Ising model on the stretched triangular lattice: how to share the energy among clusters

The infinite stretched triangular lattice consists of the integer points (x, y) with x + y even, with metric R² = x² + 5y². Each site has a spin σ = ±1, and H = Σ J σᵢσⱼ, counting each pair once, with couplings labelled by symmetry class.

class | R² | example | pairs per site
1 | 4 | (0,0) to (2,0) | 1
2 | 6 | (0,0) to (1,1) | 2
3 | 14 | (0,0) to (3,1) | 2
4 | 16 | (0,0) to (4,0) | 1

Bound the ground-state energy per site, E₀, for (J₁, J₂, J₃, J₄) = (5, 3, 1, 1), (5, −4, 1, 2) and (12, 8, 5, 6).

With spatial averages C = ⟨σᵢσⱼ⟩, the energy per site is E = J₁C₁ + 2J₂C₂ + 2J₃C₃ + J₄C₄. If a cluster's energy ε averages to E over its symmetry images, then E₀ ≥ min ε. Equal shares divide each coefficient by the number of such terms in the cluster. Optimized shares, from a linear program, move weight between terms that are congruent under the lattice's symmetries. Consistent marginals also allow differences of congruent products that are not in H, which average to zero too. Every bound is checked exactly on all states. The clusters need not be nested, and a site's letter also stands for its value.

sites | cluster | terms in C₁, C₂, C₃, C₄ | states up to symmetry
4 | a (0,0), b (2,0), c (−1,1), d (3,1) | 1, 2, 2, 1 | 10
6 | a (1,−1), b (−2,0), c (0,0), d (2,0), e (4,0), f (1,1) | 3, 4, 4, 2 | 30
7 | a (0,0), b (2,0), c (−1,1), d (1,1), e (3,1), f (0,2), g (2,2) | 4, 8, 4, 1 | 48
10 | a (−2,0), b (0,0), c (2,0), d (−3,1), e (−1,1), f (1,1), g (3,1), k (−2,2), l (0,2), m (2,2) | 7, 12, 8, 4 | 312
11 | a (−2,0), b (0,0), c (2,0), d (4,0), e (−1,1), f (1,1), g (3,1), k (−2,2), l (0,2), m (2,2), o (4,2) | 8, 12, 8, 5 | 576

The 6-site cluster can be checked by hand. The table below lists its states up to symmetry and a flip of all spins, with their sums of the terms in C₁, C₂, C₃, C₄, and their energies.
For (5, 3, 1, 1), equal shares for (C₁, C₂, C₃, C₄) are (5/3, 3/2, 1/2, 1/2), which gives ε₁ ≥ −20/3. Adding −(1/2)(bc + de) + cd, which averages to 0, gives ε₁′ ≥ −14/3.
For (5, −4, 1, 2), equal shares are (5/3, −2, 1/2, 1), which gives ε₂ ≥ −41/3. Adding −(5/3)(bc + de) + (10/3)cd, which averages to 0, gives ε₂′ ≥ −7.
For (12, 8, 5, 6), equal shares are (4, 4, 5/2, 3), which gives ε₃ ≥ −16. Adding −(1/3)(bc + de) + (2/3)cd, which averages to 0, gives ε₃′ ≥ −44/3.

abcdef | sums of its terms | 6ε₁ | 3ε₁′ | 6ε₂ | ε₂′ | 2ε₃ | 3ε₃′
++++++ | 3, 4, 4, 2 | 84 | 42 | 6 | 1 | 88 | 132
+++++− | 3, 0, 0, 2 | 36 | 18 | 42 | 7 | 36 | 54
++++−+ | 1, 4, 0, 0 | 46 | 26 | −38 | −3 | 40 | 62
++++−− | 1, 0, 0, 0 | 10 | 8 | 10 | 5 | 8 | 14
+++−++ | −1, 0, 4, 0 | 2 | −2 | 2 | −3 | 12 | 16
+++−+− | −1, 0, 0, 0 | −10 | −8 | −10 | −5 | −8 | −14
+++−−+ | 1, 0, 0, −2 | 4 | −4 | −2 | −7 | −4 | −10
+++−−− | 1, 0, 0, −2 | 4 | −4 | −2 | −7 | −4 | −10
++−+−+ | −3, 0, 0, 2 | −24 | −12 | −18 | −3 | −12 | −18
++−+−− | −3, 0, 0, 2 | −24 | −12 | −18 | −3 | −12 | −18
++−−++ | −1, −4, 4, −2 | −40 | −14 | 38 | 13 | −32 | −44
++−−+− | −1, 0, 0, −2 | −16 | −2 | −22 | 3 | −20 | −26
++−−−+ | 1, −4, 0, 0 | −26 | −10 | 58 | 13 | −24 | −34
+−++−+ | −1, 4, −4, −2 | 8 | 10 | −82 | −7 | −8 | −8
+−+−−+ | −1, 0, −4, 0 | −22 | −14 | −22 | −7 | −28 | −44
+−−−−+ | 3, −4, −4, 2 | −12 | −6 | 78 | 13 | −16 | −24

For (5, 3, 1, 1), take σ = −1 only where x − y ≡ 0 mod 4 (2-site cell). Its moments (C₁, C₂, C₃, C₄) are (−1, 0, 0, 1), so E₀ ≤ −4. The table gives a lowest state of each cluster under equal shares, and its lower bounds. Gaps, in brackets, are relative to the ordering energy (a uniformly random configuration’s energy minus this one’s), 4. Consistent marginals gain nothing over optimized shares on these clusters. An entry “same” repeats the bound to its left.

sites | lowest state | equal | optimized
4 | +−−+ | −10 (150%) | same
6 | ++−−++ | −20/3 (67%) | −14/3 (17%)
7 | +−−+++− | −9/2 (13%) | −4
10 | +−+−+−−+−+ | −57/14 (1.8%) | −4
11 | +−+−−+++−+− | −83/20 (3.8%) | −4

So E₀ = −4. On 6 sites equal shares pick ++−−++, which, averaged over the cluster's symmetries, gives ⟨cd⟩ = 1 but ⟨bc⟩ = −1, although these are congruent.

For (5, −4, 1, 2), take σ = −1 only where x − y ≡ 0, 2 mod 8 (4-site cell). Its moments are (0, 1/2, −1/2, −1), so E₀ ≤ −7. Gaps, in brackets, are relative to the ordering energy, 7. Consistent marginals gain nothing over optimized shares on these clusters.

sites | lowest state | equal | optimized
4 | +−+− | −17 (143%) | same
6 | +−++−+ | −41/3 (95%) | −7
7 | +−++−+− | −21/2 (50%) | −7
10 | +−++−−++−+ | −173/21 (18%) | −7
11 | +−−++−++−−+ | −251/30 (20%) | −7

So E₀ = −7.

For (12, 8, 5, 6), take σ = −1 only where x ≡ 0, 1, 2 mod 6 (6-site cell). Its moments are (−1/3, 1/3, −1, −1/3), so E₀ ≤ −32/3. Gaps, in brackets, are relative to the ordering energy, 32/3. Consistent marginals gain nothing over optimized shares on these clusters.

sites | lowest state | equal | optimized
4 | +−−+ | −24 (125%) | same
6 | ++−−++ | −16 (50%) | −44/3 (38%)
7 | +−++−+− | −14 (31%) | −32/3
10 | +−++−−++−+ | −278/21 (24%) | −32/3
11 | +−−++−++−−+ | −214/15 (34%) | −32/3

So E₀ = −32/3.

The linear programs for the two largest clusters took 0.1 s on 10 sites and 0.2 s on 11 sites.